Concavity in a coupling for the Ising model in a tilted field on an open chain of three sites

The bonds ⟨ij⟩ are 1–2, 2–3. With Pauli matrices, H = Σ J ZᵢZⱼ − Σ h Xᵢ − Σ b Zᵢ. Bound the lowest eigenvalue E(h) over the whole range given, and at its midpoint the ground-state mean O of dH/dh, which is −Σ Xᵢ.
  (a) J = −1; b = 1; 2 ≤ h ≤ 6
  (b) J = 1; b = 1; 1 ≤ h ≤ 3
  (c) J = −1; b = 1 on site 2 and 2 elsewhere; 3 ≤ h ≤ 5
  (d) J = −1; b = 3; 3 ≤ h ≤ 5

Bounds are rounded outwards (lower ones down, upper ones up). Percentages come from the rounded numbers as printed.

(a) No off-diagonal element is positive, so by Perron–Frobenius some ground state is nonnegative and has every symmetry. Up to the site permutation (1 3), the amplitudes (with their weights) are ψ₁ on ↑↑↑ (1), ψ₂ on ↓↑↑ (2), ψ₃ on ↑↓↑ (1), ψ₄ on ↓↓↑ (2), ψ₅ on ↓↑↓ (1), ψ₆ on ↓↓↓ (1). The weight w counts the configurations that share an amplitude. H is symmetric for the squared norm Σ wψ², and ⟨H⟩ = Σ wψ(Hψ)/Σ wψ². On the amplitudes, H acts as
  (Hψ)₁ = −5ψ₁ − 2hψ₂ − hψ₃
  (Hψ)₂ = −hψ₁ − ψ₂ − hψ₄ − hψ₅
  (Hψ)₃ = −hψ₁ + ψ₃ − 2hψ₄
  (Hψ)₄ = −hψ₂ − hψ₃ + ψ₄ − hψ₆
  (Hψ)₅ = −2hψ₂ + 3ψ₅ − hψ₆
  (Hψ)₆ = −2hψ₄ − hψ₅ + ψ₆

For any positive ψ, the lowest level is a weighted average of the entry-by-entry ratios Hψ/ψ, as the overlap of ψ with that nonnegative ground state shows. So the least ratio is a lower bound (Barta). Barta's bound at the two ends:
  at h = 2, ψ = (58, 26, 20, 13, 12, 9) gives Hψ = (−434, −192, −148, −97, −86, −67) and E ≥ −217/29 ≥ −7.49
  at h = 6, ψ = (59, 45, 41, 37, 35, 34) gives Hψ = (−1081, −831, −757, −683, −639, −620) and E ≥ −277/15 ≥ −18.47
A minimum of linear functions is concave, so in between E lies above the chord through these bounds: E ≥ −2 − 2.745h.

The trial state (12, 8, 7, 6, 5, 5) gives
  E ≤ [−720 − 128 + 49 + 72 + 75 + 25 + (−276 − 368 − 168 − 240 − 105 − 85)h]/(144 + 128 + 49 + 72 + 25 + 25) = (−627 − 1242h)/443,
so −12.980 ≤ E(4) ≤ −12.62. The midpoint's ground state is a trial state at both ends, so E(midpoint ± s) ≤ E(midpoint) ± sO. Thus (−18.47 + 12.62)/2 ≤ O ≤ (−12.62 + 7.49)/2, or −2.925 ≤ O ≤ −2.565. Numerically (uncertified) E(4) ≈ −12.636 and O ≈ −2.808, so the range is 13% of |O|.

(b) Now
  (Hψ)₁ = −ψ₁ − 2hψ₂ − hψ₃
  (Hψ)₂ = −hψ₁ − ψ₂ − hψ₄ − hψ₅
  (Hψ)₃ = −hψ₁ − 3ψ₃ − 2hψ₄
  (Hψ)₄ = −hψ₂ − hψ₃ + ψ₄ − hψ₆
  (Hψ)₅ = −2hψ₂ − ψ₅ − hψ₆
  (Hψ)₆ = −2hψ₄ − hψ₅ + 5ψ₆

Barta's bound at the two ends:
  at h = 1, ψ = (31, 20, 56, 16, 15, 6) gives Hψ = (−127, −82, −231, −66, −61, −17) and E ≥ −33/8 ≥ −4.13
  at h = 3, ψ = (54, 47, 59, 37, 42, 24) gives Hψ = (−513, −446, −561, −353, −396, −228) and E ≥ −353/37 ≥ −9.55
The chord gives E ≥ −1.42 − 2.71h.

The trial state (10, 8, 12, 6, 7, 3) gives
  E ≤ [−100 − 128 − 432 + 72 − 49 + 45 + (−280 − 368 − 264 − 276 − 133 − 57)h]/(100 + 128 + 144 + 72 + 49 + 9) = (−592 − 1378h)/502,
so −6.840 ≤ E(2) ≤ −6.66. The ends then give (−9.55 + 6.66) ≤ O ≤ (−6.66 + 4.13), or −2.890 ≤ O ≤ −2.530. Numerically E(2) ≈ −6.672 and O ≈ −2.759, so the range is 13% of |O|.

(c) Now
  (Hψ)₁ = −7ψ₁ − 2hψ₂ − hψ₃
  (Hψ)₂ = −hψ₁ − ψ₂ − hψ₄ − hψ₅
  (Hψ)₃ = −hψ₁ − ψ₃ − 2hψ₄
  (Hψ)₄ = −hψ₂ − hψ₃ + ψ₄ − hψ₆
  (Hψ)₅ = −2hψ₂ + 5ψ₅ − hψ₆
  (Hψ)₆ = −2hψ₄ − hψ₅ + 3ψ₆

Barta's bound at the two ends:
  at h = 3, ψ = (52, 23, 24, 14, 11, 9) gives Hψ = (−574, −254, −264, −154, −110, −90) and E ≥ −254/23 ≥ −11.05
  at h = 5, ψ = (35, 21, 22, 16, 13, 12) gives Hψ = (−565, −341, −357, −259, −205, −189) and E ≥ −341/21 ≥ −16.24
The chord gives E ≥ −3.265 − 2.595h.

The trial state (11, 6, 6, 4, 3, 3) gives
  E ≤ [−847 − 72 − 36 + 32 + 45 + 27 + (−198 − 216 − 114 − 120 − 45 − 33)h]/(121 + 72 + 36 + 32 + 9 + 9) = (−851 − 726h)/279,
so −13.645 ≤ E(4) ≤ −13.45. The ends then give (−16.24 + 13.45) ≤ O ≤ (−13.45 + 11.05), or −2.790 ≤ O ≤ −2.400. Numerically E(4) ≈ −13.471 and O ≈ −2.601, so the range is 15% of |O|.

(d) Now
  (Hψ)₁ = −11ψ₁ − 2hψ₂ − hψ₃
  (Hψ)₂ = −hψ₁ − 3ψ₂ − hψ₄ − hψ₅
  (Hψ)₃ = −hψ₁ − ψ₃ − 2hψ₄
  (Hψ)₄ = −hψ₂ − hψ₃ + 3ψ₄ − hψ₆
  (Hψ)₅ = −2hψ₂ + 5ψ₅ − hψ₆
  (Hψ)₆ = −2hψ₄ − hψ₅ + 7ψ₆

Barta's bound at the two ends:
  at h = 3, ψ = (55, 19, 16, 7, 7, 4) gives Hψ = (−767, −264, −223, −96, −91, −35) and E ≥ −767/55 ≥ −13.95
  at h = 5, ψ = (56, 28, 25, 15, 14, 9) gives Hψ = (−1021, −509, −455, −265, −255, −157) and E ≥ −1021/56 ≥ −18.24
The chord gives E ≥ −7.515 − 2.145h.

The trial state (11, 5, 4, 2, 2, 1) gives
  E ≤ [−1331 − 150 − 16 + 24 + 20 + 7 + (−154 − 150 − 60 − 40 − 22 − 6)h]/(121 + 50 + 16 + 8 + 4 + 1) = (−1446 − 432h)/200,
so −16.095 ≤ E(4) ≤ −15.87. The ends then give (−18.24 + 15.87) ≤ O ≤ (−15.87 + 13.95), or −2.370 ≤ O ≤ −1.920. Numerically E(4) ≈ −15.887 and O ≈ −2.147, so the range is 21% of |O|.